A sum of squares for spinless fermions on a graph of six sites and six bonds

The c are fermion operators, and n = c†c. There are N particles. Enclose the lowest eigenvalue E₀ of
  (a) H = −n₁n₂ − n₂n₃ − n₂n₄ − n₂n₅ − n₂n₆ − n₅n₆ − (c†₁c₂ + c†₂c₃ + c†₂c₄ + c†₂c₅ + c†₂c₆ + c†₅c₆ + h.c.); N = 2
  (b) H = 3n₁n₂ + 3n₂n₃ + 3n₂n₄ + 2n₂n₅ + 2n₂n₆ + 2n₅n₆ − (c†₁c₂ + c†₂c₃ + c†₂c₄ + 2c†₂c₅ + 2c†₂c₆ + 2c†₅c₆ + h.c.); N = 4

Bounds are rounded outwards (lower ones down, upper ones up). Unless stated otherwise, percentages come from the rounded numbers as printed.

(a) The aim is to write the energy as a constant plus squares A†A, whose means cannot be negative. H is unchanged by complex conjugation and the site permutations (1 3 4), (1 3) and (5 6). Average the ground state over the group that these generate, and write ≃ between operators that then have equal means. Then H ≃ −6c†₁c₂ − 4c†₂c₅ − 2c†₅c₆ − 3n₁n₂ − 2n₂n₅ − n₅n₆. Take
  A₁ = 8c₁ − 8c₂ + 2c₄ + 7c₅ + 4n₅c₂ − n₆c₅
    A₁†A₁ = 64n₁ + 64n₂ + 4n₄ + 49n₅ − 48n₂n₅ − 13n₅n₆ − (64c†₁c₂ − 16c†₁c₄ − 56c†₁c₅ + 16c†₂c₄ + 56c†₂c₅ − 14c†₄c₅ − 32n₅c†₁c₂ − 8n₅c†₂c₄ + 8n₆c†₁c₅ − 8n₆c†₂c₅ + 2n₆c†₄c₅ + h.c.) ≃ 68n₁ + 64n₂ + 49n₅ − 160c†₁c₂ + 32c†₁c₃ + 140c†₁c₅ − 112c†₂c₅ − 48n₂n₅ − 13n₅n₆ + 80n₅c†₁c₂ − 20n₅c†₁c₆ + 16n₅c†₂c₆
  A₂ = 2c†₁ + 4c†₂ + 2c†₃ + c†₄ + 3c†₅ + 4c†₆ − n₅c†₆ + 4n₆c†₂
    A₂†A₂ = 50 − 4n₁ − 16n₂ − 4n₃ − n₄ − 16n₅ + 32n₆ − 48n₂n₆ + 7n₅n₆ − (8c†₁c₂ + 4c†₁c₃ + 2c†₁c₄ + 6c†₁c₅ + 8c†₁c₆ + 8c†₂c₃ + 4c†₂c₄ + 12c†₂c₅ + 32c†₂c₆ + 2c†₃c₄ + 6c†₃c₅ + 8c†₃c₆ + 3c†₄c₅ + 4c†₄c₆ + 9c†₅c₆ − 2n₅c†₁c₆ − 8n₅c†₂c₆ − 2n₅c†₃c₆ − n₅c†₄c₆ + 8n₆c†₁c₂ + 8n₆c†₂c₃ + 4n₆c†₂c₄ + 12n₆c†₂c₅ + h.c.) ≃ 50 − 9n₁ − 16n₂ + 16n₅ − 40c†₁c₂ − 16c†₁c₃ − 70c†₁c₅ − 88c†₂c₅ − 18c†₅c₆ − 48n₂n₅ + 7n₅n₆ − 40n₅c†₁c₂ + 10n₅c†₁c₆ − 8n₅c†₂c₆
  A₃ = n₂c†₄ + 2n₄c†₂
    A₃†A₃ = n₂ + 4n₄ − 5n₂n₄ − (2c†₂c₄ + h.c.) ≃ 4n₁ + n₂ − 4c†₁c₂ − 5n₁n₂
  A₄ = n₅ − n₆ − c†₅c₆ + c†₆c₅ (a G condition, as squares of one-body operators are called)
    A₄†A₄ = 2n₅ + 2n₆ − 4n₅n₆ − (2c†₅c₆ + h.c.) ≃ 4n₅ − 4c†₅c₆ − 4n₅n₆
  (Σn − 2) ≃ −2 + 3n₁ + n₂ + 2n₅, whose mean is 0
Let W = A₁†A₁ + 2A₂†A₂ + 48A₃†A₃ + 20A₄†A₄ − 81(Σn − 2), and compare it with the energy term by term:
operator | coefficient in W | in 72H
c†₁c₂ | −160 + 2·(−40) + 48·(−4) = −432 | −432
c†₂c₅ | −112 + 2·(−88) = −288 | −288
c†₅c₆ | 2·(−18) + 20·(−4) = −116 | −144
n₁n₂ | 48·(−5) = −240 | −216
n₂n₅ | −48 + 2·(−48) = −144 | −144
n₅n₆ | −13 + 2·7 + 20·(−4) = −79 | −72
n₁ | 68 + 2·(−9) + 48·4 − 81·3 = −1 | 0
c†₁c₃ | 32 + 2·(−16) = 0 | 0
c†₁c₅ | 140 + 2·(−70) = 0 | 0
n₅c†₁c₂ | 80 + 2·(−40) = 0 | 0
n₅c†₁c₆ | −20 + 2·10 = 0 | 0
n₂ | 64 + 2·(−16) + 48 − 81 = −1 | 0
n₅c†₂c₆ | 16 + 2·(−8) = 0 | 0
n₅ | 49 + 2·16 + 20·4 − 81·2 = −1 | 0
1 | 2·50 − 81·(−2) = 262 | 0
So 72H ≃ W − 262 + n₁ + n₂ + n₅ − 28c†₅c₆ + 24n₁n₂ + 7n₅n₆. As ⟨W⟩ ≥ 0 and products of n's have means in [0, 1] and the other terms in [−½, ½], E₀ ≥ (−262 − 14)/72 = −23/6 ≥ −3.8334.

For an upper bound, take the state (unnormalized; a ket lists its sites' occupations, and its own creation operators stand in the order of those sites):
  3|110000⟩ + 4|100010⟩ + 4|100001⟩ − 3|011000⟩ − 3|010100⟩ + 7|010010⟩ + 7|010001⟩ + 4|001010⟩ + 4|001001⟩ + 4|000110⟩ + 4|000101⟩ on sites 1, 2, 3, 4, 5 and 6, with ⟨c†₁c₂⟩ = ⟨c†₂c₃⟩ = ⟨c†₂c₄⟩ = 56/221, ⟨c†₂c₅⟩ = ⟨c†₂c₆⟩ = 36/221, ⟨c†₅c₆⟩ = 97/221, ⟨n₁n₂⟩ = ⟨n₂n₃⟩ = ⟨n₂n₄⟩ = 9/221, ⟨n₂n₅⟩ = ⟨n₂n₆⟩ = 49/221, ⟨n₅n₆⟩ = 0
This gives −6·(56/221) − 4·(36/221) − 2·(97/221) = −674/221 from the hopping and −3·(9/221) − 2·(49/221) = −125/221 from the interaction. So ⟨H⟩ = −47/13 ≤ −3.6153.

Hence −3.8334 ≤ E₀ ≤ −3.6153, a gap of 7.2% of the energy that the trial state gains by hopping (3.050). Numerically (uncertified) E₀ ≈ −3.6180, so the lower bound has 99% of the slack. Of the unrounded lower bound's slack in the ground state, in shares rounded to add up, the squares in turn hold 27%, 23%, 25%, 0%, and the leftover terms 25%.

(b) Average as before. Then H ≃ −6c†₁c₂ − 8c†₂c₅ − 4c†₅c₆ + 9n₁n₂ + 4n₂n₅ + 2n₅n₆. Take
  A₁ = c₁ − 7c₂ + 3c₃ + 3c₄ + 6c₆ − 10n₁c₂
    A₁†A₁ = n₁ + 49n₂ + 9n₃ + 9n₄ + 36n₆ + 240n₁n₂ − (7c†₁c₂ − 3c†₁c₃ − 3c†₁c₄ − 6c†₁c₆ + 21c†₂c₃ + 21c†₂c₄ + 42c†₂c₆ − 9c†₃c₄ − 18c†₃c₆ − 18c†₄c₆ + 30n₁c†₂c₃ + 30n₁c†₂c₄ + 60n₁c†₂c₆ + h.c.) ≃ 19n₁ + 49n₂ + 36n₅ − 98c†₁c₂ + 30c†₁c₃ + 84c†₁c₅ − 84c†₂c₅ + 240n₁n₂ − 120n₁c†₂c₃ − 120n₁c†₂c₅
  A₂ = 5c†₁ + 6c†₂ + 3c†₃ − 6n₄c†₂
    A₂†A₂ = 70 − 25n₁ − 36n₂ − 9n₃ − 36n₄ + 36n₂n₄ − (30c†₁c₂ + 15c†₁c₃ + 18c†₂c₃ − 30n₄c†₁c₂ − 18n₄c†₂c₃ + h.c.) ≃ 70 − 70n₁ − 36n₂ − 96c†₁c₂ − 30c†₁c₃ + 36n₁n₂ + 96n₁c†₂c₃
  A₃ = 4c†₁ + 11c†₂ + 11c†₅ + 10c†₆ − 6n₄c†₂
    A₃†A₃ = 358 − 16n₁ − 121n₂ − 96n₄ − 121n₅ − 100n₆ + 96n₂n₄ − (44c†₁c₂ + 44c†₁c₅ + 40c†₁c₆ + 121c†₂c₅ + 110c†₂c₆ + 110c†₅c₆ − 24n₄c†₁c₂ − 66n₄c†₂c₅ − 60n₄c†₂c₆ + h.c.) ≃ 358 − 112n₁ − 121n₂ − 221n₅ − 88c†₁c₂ − 168c†₁c₅ − 462c†₂c₅ − 220c†₅c₆ + 96n₁n₂ + 48n₁c†₂c₃ + 252n₁c†₂c₅
  (Σn − 4) ≃ −4 + 3n₁ + n₂ + 2n₅, whose mean is 0
Let W = 2A₁†A₁ + 2A₂†A₂ + A₃†A₃ + 75(Σn − 4):
operator | in W | in 80H
c†₁c₂ | 2·(−98) + 2·(−96) − 88 = −476 | −480
c†₂c₅ | 2·(−84) − 462 = −630 | −640
c†₅c₆ | −220 | −320
n₁n₂ | 2·240 + 2·36 + 96 = 648 | 720
n₂n₅ | 0 | 320
n₅n₆ | 0 | 160
n₁ | 2·19 + 2·(−70) − 112 + 75·3 = 11 | 0
c†₁c₃ | 2·30 + 2·(−30) = 0 | 0
c†₁c₅ | 2·84 − 168 = 0 | 0
n₂ | 2·49 + 2·(−36) − 121 + 75 = −20 | 0
n₁c†₂c₃ | 2·(−120) + 2·96 + 48 = 0 | 0
n₅ | 2·36 − 221 + 75·2 = 1 | 0
n₁c†₂c₅ | 2·(−120) + 252 = 12 | 0
1 | 2·70 + 358 + 75·(−4) = 198 | 0
So 80H ≃ W − 198 − 11n₁ + 20n₂ − n₅ − 4c†₁c₂ − 10c†₂c₅ − 100c†₅c₆ + 72n₁n₂ + 320n₂n₅ + 160n₅n₆ − 12n₁c†₂c₅. Thus E₀ ≥ (−198 − 11 − 1 − 2 − 5 − 50 − 6)/80 = −3.4125.

For an upper bound, take the state:
  2|111100⟩ − |111010⟩ − |111001⟩ + |110110⟩ + |110101⟩ + 7|101110⟩ + 7|101101⟩ + |011110⟩ + |011101⟩ on sites 1, 2, 3, 4, 5 and 6, with ⟨c†₁c₂⟩ = ⟨c†₂c₃⟩ = ⟨c†₂c₄⟩ = ⟨c†₂c₅⟩ = ⟨c†₂c₆⟩ = 7/54, ⟨c†₅c₆⟩ = 13/27, ⟨n₁n₂⟩ = ⟨n₂n₃⟩ = ⟨n₂n₄⟩ = 2/27, ⟨n₂n₅⟩ = ⟨n₂n₆⟩ = 1/36, ⟨n₅n₆⟩ = 0
This gives −14·(7/54) − 4·(13/27) = −101/27 from the hopping and 9·(2/27) + 4·(1/36) = 7/9 from the interaction. So ⟨H⟩ = −80/27 ≤ −2.9629.

Hence −3.4125 ≤ E₀ ≤ −2.9629, a gap of 12% of the energy that the trial state gains by hopping (3.741). Numerically E₀ ≈ −3.0000, so the lower bound has 92% of the slack. The squares hold 16%, 4%, 5%, and the leftover terms 75%.